What the relaxed density matrices get wrong

Example 1: the molecule C₂H₄N₂O₂ (SMILES C=C(N)ON=O), in the valence orbitals of 6-31G

The molecule C₂H₄N₂O₂ (SMILES C=C(N)ON=O, with its heavy atoms numbered from the left). Its nuclei are fixed at these points, in Å:
C1 −0.246 0.551 2.011
C2 0.048 −0.007 0.831
N3 0.249 −1.345 0.599
O4 0.284 0.877 −0.214
N5 0.092 0.651 −1.518
O6 −0.342 −0.419 −1.861
H7 −0.287 1.617 2.11
H8 −0.432 −0.053 2.877
H9 −0.066 −1.952 1.338
H10 0.053 −1.676 −0.337
We keep 34 electrons in 28 localized RHF/6-31G valence orbitals, freeze 12 core electrons and leave out everything beyond the span of the intrinsic atomic orbitals (built on a minimal ANO-RCC basis). Filled in Hartree–Fock: 1 = σ(C1–C2), 2 = π(C1–C2), 3 = σ(C1–H7), 4 = σ(C1–H8), 5 = σ(C2–N3), 6 = σ(C2–O4), 7 = sp(N3), 8 = σ(N3–H9), 9 = σ(N3–H10), 10 = sp(O4), 11 = p(O4), 12 = σ(O4–N5), 13 = sp(N5), 14 = σ(N5–O6), 15 = π(N5–O6), 16 = s(O6), 17 = p(O6). Empty: 18 = σ*(C1–C2), 19 = π*(C1–C2), 20 = σ*(C1–H7), 21 = σ*(C1–H8), 22 = σ*(C2–N3), 23 = σ*(C2–O4), 24 = σ*(N3–H9), 25 = σ*(N3–H10), 26 = σ*(O4–N5), 27 = σ*(N5–O6), 28 = π*(N5–O6).

H is the Hamiltonian in these orbitals, defined by its integrals rounded to doubles, and E₀ is its lowest singlet energy, in this finite basis and not the continuum. Energies are in millihartree, measured from the Hartree–Fock energy, rounded to −336.35945 hartree. Hartree–Fock means the solution that our iterations reach, which need not be the lowest. Bounds are proved, rounding errors included, and other numbers are only computed. The bounds are rounded outwards, and the windows between them come from the printed numbers. A solve can stop short of its optimum, usually by under 0.1 millihartree, so two solves of the same program can differ slightly.

A lower bound L comes from a semidefinite program that writes H − L as a sum of squares, plus terms that vanish at this electron number and spin. The P, Q and G conditions supply the squares O†O in which O is a sum of terms a_p a_q (P), of terms a†_p a†_q (Q), or of terms a†_p a_q and a constant (G). The T2′ condition supplies (C + u)†(C + u) + (C + v)(C + v)†, whose three-body parts cancel. Here C is a sum of cubic terms a†_p a_q a_r, and u and v are sums of single annihilators. The T1 condition supplies C†C + CC† with C a sum of terms a_p a_q a_r. For a singlet, T1 and T2′ each split by the spin of C, into a doublet and a quartet part. The quartet part of T2′ has no u or v, so it is plain T2. The dual program minimizes the energy over one- and two-electron density matrices that give the vanishing terms a zero mean and no allowed square a negative one. No real state need have these relaxed density matrices. A square's mean is a quadratic form in its coefficients, so each condition says that this form's matrix has no negative eigenvalue. To write it, we normal-order the terms with respect to Hartree–Fock, and count distinct products of spin-orbital operators as orthonormal.

An upper bound comes from a trial state, for which we try two or more choices of orbitals and starting point, suggested by a rough solve with the whole T2′ doublet, and keep the most promising. Apart from the bound, we compute the state's second-order perturbation correction, from a random sample of its terms if there are too many to sum. After the rough solve, each solve starts near the trial state's density matrices or from an earlier solution, so a relaxed value that hardly affects the lower bound can stay too close to the trial state's.

A selected-CI trial state of about 2 million determinants in localized orbitals gives E₀ ≤ −375.7, and second-order perturbation theory would lower its energy by 2.8. In the tables of lower bounds, each row adds its own conditions to P, Q and G. T2′ there means its doublet part. Some rows restrict the index triples pqr of C, but not u and v. Occupied means filled in Hartree–Fock. Before the bound comes the lowest eigenvalue of the added matrix at the relaxed density matrices of P, Q and G, in thousandths. A negative eigenvalue is a violation, and any above −0.05 is shown as 0.
conditions | T2′ triples | lowest eigenvalue | E₀ ≥ | window
(a) P, Q and G alone | 0 | – | −502.0 | 126.3
(b) T2 quartet | – | −17.0 | −452.7 | 77.0
(c) T2′ with a repeated index | 2296 | −16.2 | −474.1 | 98.4
(d) T2′ with at least two indices occupied | 14450 | −46.3 | −417.6 | 41.9
(e) T2′ in full | 21952 | −59.7 | −383.9 | 8.2

To see how each relaxation gets below the truth, we compare its density matrices with the trial state's, which are themselves only approximate. Write H as its Hartree–Fock energy plus the Fock operator and the repulsion, both normal-ordered with respect to Hartree–Fock. The class (pq|rs) holds the repulsion's terms that move one electron from q to p and another from s to r, and their adjoints, where f is a filled spin orbital and e an empty one. These are their means.
part of H | trial state | (a) | (b) | (c) | (d) | (e)
Fock operator | 473.4 | 709.1 | 655.6 | 666.0 | 617.1 | 511.1
(fe|fe), double excitations | −717.1 | −959.9 | −869.2 | −912.4 | −795.8 | −738.2
(fe|ef), exchange between a hole and a particle | 151.0 | 238.3 | 204.9 | 224.7 | 190.8 | 158.7
(ff|ee), attraction between a hole and a particle | −537.2 | −1609.7 | −1279.1 | −1320.7 | −857.6 | −589.5
(ff|ff), scattering of two holes | 151.6 | 614.6 | 457.7 | 476.4 | 263.9 | 165.3
(ee|ee), scattering of two particles | 144.3 | 590.6 | 447.9 | 466.4 | 254.1 | 158.5
(ff|fe), a hole making a particle–hole pair | −28.1 | −59.1 | −44.6 | −46.2 | −46.2 | −32.7
(ee|fe), a particle making a particle–hole pair | −13.6 | −25.8 | −25.7 | −28.1 | −43.9 | −17.0
total, before rounding | −375.7 | −502.0 | −452.5 | −474.1 | −417.6 | −383.8

The Fock operator charges for moving electrons. These are the changes in occupation from Hartree–Fock, in thousandths, for some of the orbitals.
orbital | trial state | (a) | (b) | (c) | (d) | (e)
1 σ(C1–C2) | −20 | −30 | −29 | −29 | −22 | −22
2 π(C1–C2) | −71 | −114 | −106 | −112 | −134 | −79
3 σ(C1–H7) | −21 | −31 | −29 | −29 | −24 | −23
5 σ(C2–N3) | −22 | −33 | −30 | −32 | −25 | −23
6 σ(C2–O4) | −21 | −32 | −29 | −32 | −26 | −23
7 sp(N3) | −14 | −47 | −39 | −37 | −42 | −18
8 σ(N3–H9) | −21 | −29 | −27 | −27 | −23 | −22
10 sp(O4) | −7 | −19 | −17 | −16 | −12 | −9
11 p(O4) | −30 | −55 | −50 | −51 | −49 | −35
12 σ(O4–N5) | −33 | −43 | −41 | −43 | −39 | −35
13 sp(N5) | −20 | −45 | −38 | −36 | −35 | −23
14 σ(N5–O6) | −24 | −30 | −29 | −29 | −26 | −26
15 π(N5–O6) | −72 | −82 | −81 | −82 | −80 | −74
16 s(O6) | −5.6 | −9.4 | −8.9 | −8.7 | −6.9 | −6.3
17 p(O6) | −16 | −41 | −34 | −35 | −31 | −20
18 σ*(C1–C2) | 20 | 30 | 26 | 28 | 27 | 21
19 π*(C1–C2) | 82 | 107 | 111 | 107 | 117 | 89
20 σ*(C1–H7) | 20 | 30 | 27 | 29 | 26 | 21
22 σ*(C2–N3) | 24 | 36 | 35 | 37 | 35 | 27
23 σ*(C2–O4) | 30 | 48 | 47 | 49 | 48 | 34
24 σ*(N3–H9) | 22 | 32 | 32 | 31 | 28 | 23
26 σ*(O4–N5) | 54 | 66 | 70 | 71 | 73 | 59
27 σ*(N5–O6) | 35 | 43 | 44 | 44 | 43 | 37
28 π*(N5–O6) | 112 | 243 | 191 | 198 | 167 | 125

Next we sort the amplitudes ⟨a†_a↑ a†_b↓ a_j↓ a_i↑⟩ of the double excitations by their size in the trial state. The entries are the sums of their squares, in thousandths.
size (leaving out those under 0.0003) | number | trial state | (a) | (b) | (c) | (d) | (e)
over 0.03 | 22 | 118 | 154 | 137 | 143 | 128 | 120
0.01 to 0.03 | 120 | 31.6 | 65.0 | 55.1 | 58.0 | 42.9 | 34.3
0.003 to 0.01 | 610 | 16.6 | 86.1 | 45.6 | 61.3 | 30.0 | 19.4
0.001 to 0.003 | 1515 | 4.62 | 43.1 | 21.3 | 33.6 | 10.6 | 6.05
0.0003 to 0.001 | 3888 | 1.28 | 27.4 | 11.6 | 21.5 | 4.32 | 2.00

Last, in each class, some of the single means that P, Q and G get most wrong. Each is of a†_p↑ a†_r↓ a_s↓ a_q↑, normal-ordered and in thousandths, and comes after its coefficient (pq|rs) in H.

Double excitations:
p,q,r,s | (pq|rs) | trial state | (a) | (b) | (c) | (d) | (e)
1,20,1,21: σ(C1–C2), σ*(C1–H7), σ(C1–C2), σ*(C1–H8) | −15 | 5.2 | 30.2 | 14.1 | 15.8 | 9.1 | 5.9
3,18,3,21: σ(C1–H7), σ*(C1–C2), σ(C1–H7), σ*(C1–H8) | −16 | 5.4 | 29.0 | 13.6 | 14.7 | 8.7 | 5.9
3,19,4,19: σ(C1–H7), π*(C1–C2), σ(C1–H8), π*(C1–C2) | 12 | −5.6 | −29.1 | −17.5 | −16.1 | −12.7 | −6.3
7,19,7,19: sp(N3), π*(C1–C2), sp(N3), π*(C1–C2) | 41 | −30.8 | −55.1 | −51.9 | −42.2 | −43.2 | −33.1
13,26,13,27: sp(N5), σ*(O4–N5), sp(N5), σ*(N5–O6) | 30 | −15.3 | −37.1 | −28.6 | −25.8 | −19.9 | −16.2
17,27,17,27: p(O6), σ*(N5–O6), p(O6), σ*(N5–O6) | 32 | −15.2 | −38.5 | −30.3 | −26.9 | −20.3 | −16.5

Exchange between a hole and a particle:
p,q,r,s | (pq|rs) | trial state | (a) | (b) | (c) | (d) | (e)
2,28,28,2: π(C1–C2), π*(N5–O6), π*(N5–O6), π(C1–C2) | 5 | 1.0 | 26.3 | 10.4 | 19.5 | 8.9 | 3.2
7,28,28,7: sp(N3), π*(N5–O6), π*(N5–O6), sp(N3) | 0 | 0.0 | 14.4 | 3.4 | 7.8 | 1.1 | 0.3
11,28,28,11: p(O4), π*(N5–O6), π*(N5–O6), p(O4) | 59 | 9.0 | 14.9 | 12.5 | 15.5 | 14.1 | 10.4

Attraction between a hole and a particle:
p,q,r,s | (pq|rs) | trial state | (a) | (b) | (c) | (d) | (e)
2,2,19,19: π(C1–C2), π(C1–C2), π*(C1–C2), π*(C1–C2) | 454 | −27.1 | −38.3 | −38.1 | −37.3 | −37.1 | −28.6
13,13,28,28: sp(N5), sp(N5), π*(N5–O6), π*(N5–O6) | 559 | −5.0 | −16.0 | −12.8 | −11.8 | −10.5 | −6.0

Scattering of two holes:
p,q,r,s | (pq|rs) | trial state | (a) | (b) | (c) | (d) | (e)
1,1,1,1: σ(C1–C2), σ(C1–C2), σ(C1–C2), σ(C1–C2) | 758 | 3.6 | 10.9 | 6.5 | 8.1 | 5.1 | 3.8
2,2,7,7: π(C1–C2), π(C1–C2), sp(N3), sp(N3) | 260 | 1.1 | 8.8 | 6.6 | 7.1 | 6.6 | 1.5
2,2,11,11: π(C1–C2), π(C1–C2), p(O4), p(O4) | 261 | 0.8 | 7.5 | 6.1 | 5.8 | 3.3 | 1.0
7,7,7,7: sp(N3), sp(N3), sp(N3), sp(N3) | 650 | 1.8 | 8.8 | 6.5 | 4.8 | 3.9 | 2.2

Scattering of two particles:
p,q,r,s | (pq|rs) | trial state | (a) | (b) | (c) | (d) | (e)
19,19,28,28: π*(C1–C2), π*(C1–C2), π*(N5–O6), π*(N5–O6) | 191 | 3.1 | 21.6 | 22.0 | 17.1 | 16.3 | 4.5
23,23,28,28: σ*(C2–O4), σ*(C2–O4), π*(N5–O6), π*(N5–O6) | 281 | 1.7 | 16.3 | 13.4 | 13.4 | 5.7 | 2.7
24,24,28,28: σ*(N3–H9), σ*(N3–H9), π*(N5–O6), π*(N5–O6) | 154 | 0.6 | 12.6 | 8.6 | 7.6 | 3.9 | 0.8
25,25,28,28: σ*(N3–H10), σ*(N3–H10), π*(N5–O6), π*(N5–O6) | 212 | 0.7 | 11.9 | 8.7 | 8.2 | 3.4 | 1.1

A hole making a particle–hole pair:
p,q,r,s | (pq|rs) | trial state | (a) | (b) | (c) | (d) | (e)
2,2,2,28: π(C1–C2), π(C1–C2), π(C1–C2), π*(N5–O6) | 23 | −0.2 | −3.6 | −3.0 | −3.2 | −4.4 | −0.5
2,11,28,11: π(C1–C2), p(O4), π*(N5–O6), p(O4) | −3 | −0.9 | −5.1 | −3.7 | −4.5 | −4.2 | −1.6
2,15,28,15: π(C1–C2), π(N5–O6), π*(N5–O6), π(N5–O6) | −11 | −1.7 | −6.9 | −6.0 | −4.6 | −4.2 | −2.7

A particle making a particle–hole pair:
p,q,r,s | (pq|rs) | trial state | (a) | (b) | (c) | (d) | (e)
2,28,28,28: π(C1–C2), π*(N5–O6), π*(N5–O6), π*(N5–O6) | −33 | 0.6 | 9.8 | 5.9 | 6.3 | 6.5 | 1.2
13,23,28,28: sp(N5), σ*(C2–O4), π*(N5–O6), π*(N5–O6) | −27 | 1.3 | 9.8 | 5.7 | 4.2 | 3.5 | 1.8
13,28,28,27: sp(N5), π*(N5–O6), π*(N5–O6), σ*(N5–O6) | 21 | −0.4 | −9.2 | −3.6 | −2.5 | −3.9 | −0.7

With P, Q and G alone, 12 of the 24 errors here that have a nonzero coefficient lower the energy. Over whole classes, that relaxation's errors are 235.7 in the Fock operator, −242.8 in the double excitations, 87.3 in the exchange, −1072.5 + 463.0 + 446.3 = −163.2 in the attraction and scattering together, and −31.0 − 12.2 = −43.2 in the last two classes.

Example 2: methyl nitrite, in the valence orbitals of 6-31G

The definitions and methods carry over from above, with every symbol now referring to this example.

Methyl nitrite (CH₃NO₂, SMILES CON=O, with its heavy atoms numbered from the left). Its nuclei are fixed at these points, in Å:
C −0.408 1.311 0
O2 0.723 0.447 0
N 0.523 −0.87 0
O4 −0.618 −1.24 0
H5 −1.018 1.127 0.888
H6 −0.011 2.321 0
H7 −1.018 1.127 −0.888
We keep 24 electrons in 19 localized RHF/6-31G valence orbitals, freeze 8 core electrons and leave out everything beyond the span of the intrinsic atomic orbitals (built on a minimal ANO-RCC basis). Filled in Hartree–Fock: 1 = σ(C–O2), 2 = σ(C–H5), 3 = σ(C–H6), 4 = σ(C–H7), 5 = sp(O2), 6 = pz(O2), 7 = σ(O2–N), 8 = sp(N), 9 = σ(N–O4), 10 = πz(N–O4), 11 = sp(O4), 12 = p(O4). Empty: 13 = σ*(C–O2), 14 = σ*(C–H5), 15 = σ*(C–H6), 16 = σ*(C–H7), 17 = σ*(O2–N), 18 = σ*(N–O4), 19 = πz*(N–O4).

Energies are in millihartree, measured from the Hartree–Fock energy, rounded to −243.53002 hartree.

A selected-CI trial state of about 2 million determinants in localized orbitals gives E₀ ≤ −253.1, and second-order perturbation theory would lower its energy by 0.14.
conditions | T2′ triples | lowest eigenvalue | E₀ ≥ | window
(a) P, Q and G alone | 0 | – | −317.0 | 63.9
(b) T2 quartet | – | −11.3 | −288.3 | 35.2
(c) T2′ with p empty and q and r occupied, or the reverse | 1596 | −19.9 | −289.8 | 36.7
(d) T2′ with at least one index occupied | 6516 | −30.1 | −257.1 | 4.0
(e) T2′ in full | 6859 | −35.7 | −255.9 | 2.8

part of H | trial state | (a) | (b) | (c) | (d) | (e)
Fock operator | 329.8 | 449.5 | 414.7 | 436.9 | 346.3 | 341.6
(fe|fe), double excitations | −485.8 | −610.1 | −556.8 | −547.6 | −494.3 | −491.9
(fe|ef), exchange between a hole and a particle | 105.7 | 147.6 | 129.6 | 147.1 | 108.8 | 107.5
(ff|ee), attraction between a hole and a particle | −372.7 | −876.8 | −703.9 | −798.0 | −397.5 | −389.9
(ff|ff), scattering of two holes | 105.6 | 318.6 | 238.1 | 286.6 | 112.9 | 110.0
(ee|ee), scattering of two particles | 99.9 | 308.4 | 236.5 | 278.7 | 105.8 | 104.5
(ff|fe), a hole making a particle–hole pair | −23.9 | −36.7 | −28.1 | −58.5 | −26.3 | −25.2
(ee|fe), a particle making a particle–hole pair | −11.7 | −17.5 | −18.3 | −35.0 | −12.9 | −12.4
total, before rounding | −253.1 | −316.9 | −288.2 | −289.8 | −257.1 | −255.7

These are the changes in occupation from Hartree–Fock, in thousandths, for some of the orbitals.
orbital | trial state | (a) | (b) | (c) | (d) | (e)
1 σ(C–O2) | −24 | −32 | −29 | −31 | −25 | −25
2 σ(C–H5) | −23 | −33 | −30 | −30 | −24 | −24
3 σ(C–H6) | −23 | −32 | −29 | −29 | −24 | −23
5 sp(O2) | −7 | −15 | −13 | −13 | −8 | −8
6 pz(O2) | −30 | −49 | −43 | −55 | −33 | −32
7 σ(O2–N) | −34 | −41 | −39 | −41 | −35 | −35
8 sp(N) | −20 | −38 | −32 | −37 | −22 | −21
9 σ(N–O4) | −24 | −29 | −27 | −28 | −25 | −25
10 πz(N–O4) | −73 | −83 | −81 | −83 | −74 | −74
11 sp(O4) | −5.6 | −8.1 | −7.8 | −7.6 | −6.0 | −6.0
12 p(O4) | −17 | −32 | −28 | −36 | −19 | −18
13 σ*(C–O2) | 34 | 48 | 48 | 50 | 36 | 35
14 σ*(C–H5) | 23 | 33 | 29 | 29 | 24 | 24
15 σ*(C–H6) | 22 | 31 | 28 | 27 | 23 | 23
17 σ*(O2–N) | 55 | 61 | 64 | 71 | 58 | 57
18 σ*(N–O4) | 35 | 41 | 41 | 42 | 36 | 36
19 πz*(N–O4) | 111 | 178 | 150 | 172 | 118 | 116

Next we sort the amplitudes ⟨a†_a↑ a†_b↓ a_j↓ a_i↑⟩ of the double excitations by their size in the trial state.
size (leaving out those under 0.0003) | number | trial state | (a) | (b) | (c) | (d) | (e)
over 0.03 | 15 | 80.8 | 107 | 92.8 | 99.9 | 81.9 | 81.6
0.01 to 0.03 | 86 | 22.2 | 39.4 | 34.4 | 32.5 | 23.5 | 23.0
0.003 to 0.01 | 336 | 10.1 | 47.9 | 22.3 | 18.3 | 11.1 | 10.8
0.001 to 0.003 | 788 | 2.45 | 21.0 | 9.01 | 5.32 | 2.88 | 2.74
0.0003 to 0.001 | 1343 | 0.45 | 9.4 | 3.4 | 1.4 | 0.58 | 0.54

Last, in each class, some of the single means that P, Q and G get most wrong.

Double excitations:
p,q,r,s | (pq|rs) | trial state | (a) | (b) | (c) | (d) | (e)
1,15,2,16: σ(C–O2), σ*(C–H6), σ(C–H5), σ*(C–H7) | −8 | 3.3 | 25.8 | 9.6 | 4.9 | 3.6 | 3.5
1,14,4,15: σ(C–O2), σ*(C–H5), σ(C–H7), σ*(C–H6) | −7 | 3.3 | 25.9 | 10.1 | 4.9 | 3.6 | 3.5
2,13,3,16: σ(C–H5), σ*(C–O2), σ(C–H6), σ*(C–H7) | −11 | 6.0 | 30.8 | 15.3 | 9.0 | 6.4 | 6.3
2,13,4,15: σ(C–H5), σ*(C–O2), σ(C–H7), σ*(C–H6) | −11 | 6.0 | 31.1 | 14.9 | 8.8 | 6.4 | 6.3
3,13,4,14: σ(C–H6), σ*(C–O2), σ(C–H7), σ*(C–H5) | −11 | 5.8 | 30.2 | 14.7 | 8.8 | 6.3 | 6.2

Exchange between a hole and a particle:
p,q,r,s | (pq|rs) | trial state | (a) | (b) | (c) | (d) | (e)
2,19,19,2: σ(C–H5), πz*(N–O4), πz*(N–O4), σ(C–H5) | 2 | 0.2 | 3.0 | 1.3 | 4.2 | 0.3 | 0.3
2,19,19,4: σ(C–H5), πz*(N–O4), πz*(N–O4), σ(C–H7) | −1 | −0.2 | −3.5 | −0.7 | −2.9 | −0.2 | −0.2
6,16,14,6: pz(O2), σ*(C–H7), σ*(C–H5), pz(O2) | −4 | −0.2 | −2.6 | −0.7 | −1.7 | −0.3 | −0.2
6,19,19,6: pz(O2), πz*(N–O4), πz*(N–O4), pz(O2) | 61 | 9.8 | 14.5 | 12.4 | 14.8 | 10.9 | 10.5

Attraction between a hole and a particle:
p,q,r,s | (pq|rs) | trial state | (a) | (b) | (c) | (d) | (e)
3,3,13,13: σ(C–H6), σ(C–H6), σ*(C–O2), σ*(C–O2) | 447 | −0.9 | −8.6 | −5.5 | −6.6 | −1.1 | −0.9
4,4,13,13: σ(C–H7), σ(C–H7), σ*(C–O2), σ*(C–O2) | 443 | −0.9 | −8.7 | −5.5 | −6.3 | −1.1 | −0.9
8,8,19,19: sp(N), sp(N), πz*(N–O4), πz*(N–O4) | 557 | −4.9 | −12.6 | −10.6 | −11.7 | −5.6 | −5.5
10,10,19,19: πz(N–O4), πz(N–O4), πz*(N–O4), πz*(N–O4) | 541 | −25.7 | −32.9 | −31.8 | −32.6 | −26.3 | −26.3

Scattering of two holes:
p,q,r,s | (pq|rs) | trial state | (a) | (b) | (c) | (d) | (e)
3,3,3,3: σ(C–H6), σ(C–H6), σ(C–H6), σ(C–H6) | 693 | 8.7 | 14.6 | 10.4 | 11.9 | 8.9 | 8.8
4,4,4,4: σ(C–H7), σ(C–H7), σ(C–H7), σ(C–H7) | 692 | 8.8 | 14.7 | 10.5 | 11.9 | 8.9 | 8.8

Scattering of two particles:
p,q,r,s | (pq|rs) | trial state | (a) | (b) | (c) | (d) | (e)
13,13,17,17: σ*(C–O2), σ*(C–O2), σ*(O2–N), σ*(O2–N) | 427 | 2.0 | 11.7 | 8.2 | 11.9 | 1.9 | 2.3
13,13,19,19: σ*(C–O2), σ*(C–O2), πz*(N–O4), πz*(N–O4) | 284 | 2.2 | 16.0 | 13.5 | 14.8 | 3.5 | 2.9
15,15,19,19: σ*(C–H6), σ*(C–H6), πz*(N–O4), πz*(N–O4) | 186 | 0.7 | 10.3 | 7.6 | 7.9 | 1.0 | 0.8
16,16,19,19: σ*(C–H7), σ*(C–H7), πz*(N–O4), πz*(N–O4) | 209 | 0.8 | 10.2 | 7.7 | 9.8 | 0.7 | 1.0

A hole making a particle–hole pair:
p,q,r,s | (pq|rs) | trial state | (a) | (b) | (c) | (d) | (e)
5,6,8,19: sp(O2), pz(O2), sp(N), πz*(N–O4) | 7 | −0.7 | −2.4 | −1.4 | −2.3 | −0.8 | −0.7
6,6,6,19: pz(O2), pz(O2), pz(O2), πz*(N–O4) | −120 | 4.0 | 6.7 | 5.3 | 8.8 | 4.6 | 4.4
6,19,10,10: pz(O2), πz*(N–O4), πz(N–O4), πz(N–O4) | 70 | −2.0 | −3.8 | −2.4 | −3.4 | −2.1 | −2.0
8,13,10,10: sp(N), σ*(C–O2), πz(N–O4), πz(N–O4) | −20 | −0.7 | −3.4 | −1.9 | −3.4 | −0.7 | −0.7

A particle making a particle–hole pair:
p,q,r,s | (pq|rs) | trial state | (a) | (b) | (c) | (d) | (e)
7,17,19,19: σ(O2–N), σ*(O2–N), πz*(N–O4), πz*(N–O4) | −99 | 4.2 | 7.0 | 6.7 | 10.6 | 4.7 | 4.5
8,13,19,19: sp(N), σ*(C–O2), πz*(N–O4), πz*(N–O4) | −27 | 1.5 | 7.4 | 4.3 | 10.2 | 1.8 | 1.7
8,19,19,17: sp(N), πz*(N–O4), πz*(N–O4), σ*(O2–N) | −17 | 0.3 | 4.8 | 1.1 | 4.5 | 0.4 | 0.4
10,17,19,17: πz(N–O4), σ*(O2–N), πz*(N–O4), σ*(O2–N) | 14 | −0.3 | −3.5 | −2.5 | −5.1 | −0.4 | −0.4

With P, Q and G alone, 16 of the 27 errors here that have a nonzero coefficient lower the energy. Over whole classes, that relaxation's errors are 119.7 in the Fock operator, −124.3 in the double excitations, 41.9 in the exchange, −504.1 + 213.0 + 208.5 = −82.6 in the attraction and scattering together, and −12.8 − 5.8 = −18.6 in the last two classes.